How many s, p, d and f electrons does Se¹²⁺ have?

Se¹²⁺ (titanium-like selenium) has 22 electrons and a fixed nucleus, with H = Σᵢ(−½∇ᵢ² − 34/rᵢ) + W (continuum, nonrelativistic, atomic units), where W sums 1/rᵢⱼ over 231 pairs. Let n count the electrons with orbital angular momentum l. Bound ⟨n⟩ in an exact ground state, of energy E.

Bounds are rounded outwards (lower ones down, upper ones up). The gap and percentages come from the printed numbers.

The Hartree–Fock determinant [Ar] 3d⁴ ⁵D gives E ≤ −2337.4. So for any number t, a lower bound L on H + tn gives, in the ground state, t⟨n⟩ ≥ L − E ≥ L + 2337.4. Smearing the 22 electrons to Gaussians of width s lowers their repulsion, and their difference from a screening charge (charges q shaped like exp(−r²/a²)) has a positive Coulomb energy. Dropping that square gives Onsager's inequality W ≥ Σᵢu(rᵢ) − D, with u(r) = maxₛ[Σq erf(r/√(a² + s²))/r − 1/(√(2π)s)] and D = ΣΣqq′/√(π(a² + a′²)). That leaves independent electrons, whose lowest levels we add up. At t = 0, (q, a) = (1.7, 0.044), (5.8, 0.13), (6.3, 0.32), (8.1, 0.55) gives D ≤ 676.82 (the unrounded sum of self-energies near 26.2, 103, 49.5, 47.6 and cross terms near 81.1, 37.4, 28.2, 119, 93.8, 90.5). At a few radii, with one term for each Gaussian and the smeared electron's self-energy last, adding the terms as rounded:

r | best s | u(r) | screened charge 34 − ru
0.02 | 0.031 | 34 + 49 + 22 + 17 − 13 = 109 | 31.8
0.05 | 0.038 | 26.4 + 46.2 + 21.9 + 16.5 − 10.5 = 100.5 | 29.0
0.1 | 0.055 | 16.2 + 39.6 + 21.2 + 16.4 − 7.3 = 86.1 | 25.4
0.2 | 0.090 | 8.5 + 26.9 + 19.1 + 15.7 − 4.4 = 65.8 | 20.8
0.5 | 0.20 | 3.40 + 11.56 + 11.83 + 12.52 − 1.99 = 37.32 | 15.3
1 | 0.42 | 1.70 + 5.79 + 6.25 + 7.77 − 0.95 = 20.56 | 13.4

Lower bounds on the filled levels of −½∇² − 34/r + u are 1s² −476.17, 2s² −74.28, 2p⁶ −68.95, 3s² −20.55, 3p⁶ −18.60, 3d⁴ −15.11, so E ≥ −1727.74 − 676.82 ≥ −2404.6. That gap, 67.2 or 2.9% of the upper bound's size, gets divided by t, so t can't be small, while a large t distorts the atom.

The term tn shifts every level of one l by t, so t > 0 bounds the count from below and t < 0 from above. Each time the screening is refitted and the levels are refilled. An l that the determinant leaves empty is only lowered. The table has the best t tried from a round series, and, if that gives information, a smaller and a larger one.

l | t | L | count
s | 30 | −2273.6 | ≥ 2.1
s | 70 | −2133.6 | ≥ 2.9
s | 150 | −1973.6 | ≥ 2.4
s | −10 | −2471.4 | ≤ 13.4
s | −20 | −2569.0 | ≤ 11.6
s | −50 | −3032.7 | ≤ 14.0
p | 20 | −2263.2 | ≥ 3.7
p | 50 | −2083.2 | ≥ 5.0
p | 100 | −1970.9 | ≥ 3.6
p | −30 | −2884.9 | ≤ 18.3
p | −70 | −3604.9 | ≤ 18.2
p | −150 | −5190.1 | ≤ 19.1
d | 2000 | −2374.9 | ≥ −0.1 (no information)
d | −20 | −2596.0 | ≤ 13.0
d | −50 | −2955.9 | ≤ 12.4
d | −100 | −3764.8 | ≤ 14.3
f | −7 | −2404.6 | ≤ 9.6
f | −15 | −2424.3 | ≤ 5.8
f | −30 | −2594.4 | ≤ 8.6

With the s levels raised by 70, (q, a) = (1.7, 0.046), (4.2, 0.12), (7.1, 0.31), (9, 0.53) gives D ≤ 645.30 and, per electron, the lower bounds 1s² −411.09, 2p⁶ −71.56, 3p⁶ −18.89, 3d⁸ −15.42, so H + tn ≥ −1488.24 − 645.30 ≥ −2133.6. Compared with t = 0, the filling has 4 more in 3d, with 2 fewer in 2s and 2 fewer in 3s. Hence the s count is ≥ (−2133.6 + 2337.4)/70 ≥ 2.9.

With the p levels raised by 50, (q, a) = (1.6, 0.044), (5.2, 0.13), (7.1, 0.29), (8, 0.54) gives D ≤ 681.75 and, per electron, the lower bounds 1s² −477.27, 2s² −73.80, 3s² −20.27, 2p⁶ −18.61, 3d¹⁰ −14.71, so H + tn ≥ −1401.44 − 681.75 ≥ −2083.2. Compared with t = 0, the filling has 6 more in 3d, with 6 fewer in 3p. Hence the p count is ≥ (−2083.2 + 2337.4)/50 ≥ 5.0.

With the d levels lowered by 50, (q, a) = (1.8, 0.045), (5.7, 0.14), (8.9, 0.32), (5.5, 0.77) gives D ≤ 660.21 and, per electron, the lower bounds 1s² −477.89, 2s² −74.93, 2p⁶ −69.72, 3d¹⁰ −65.73, 4d² −57.21, so H + tn ≥ −2295.68 − 660.21 ≥ −2955.9. Compared with t = 0, the filling has 6 more in 3d and 2 more in 4d, with 2 fewer in 3s and 6 fewer in 3p. Hence the d count is ≤ (−2955.9 + 2337.4)/(−50) ≤ 12.4.

Taking the best rows, and that each count lies between 0 and 22:

l | determinant | certified
s | 2 + 2 + 2 | 2.9 to 11.6
p | 6 + 6 | 5.0 to 18.2
d | 4 | 0.0 to 12.4
f | 0 | 0.0 to 5.8

The lower bounds account for 7.9 of the 22 electrons, or 36%. The table shows a positive mean count for s and p, and leaves that open for d and f.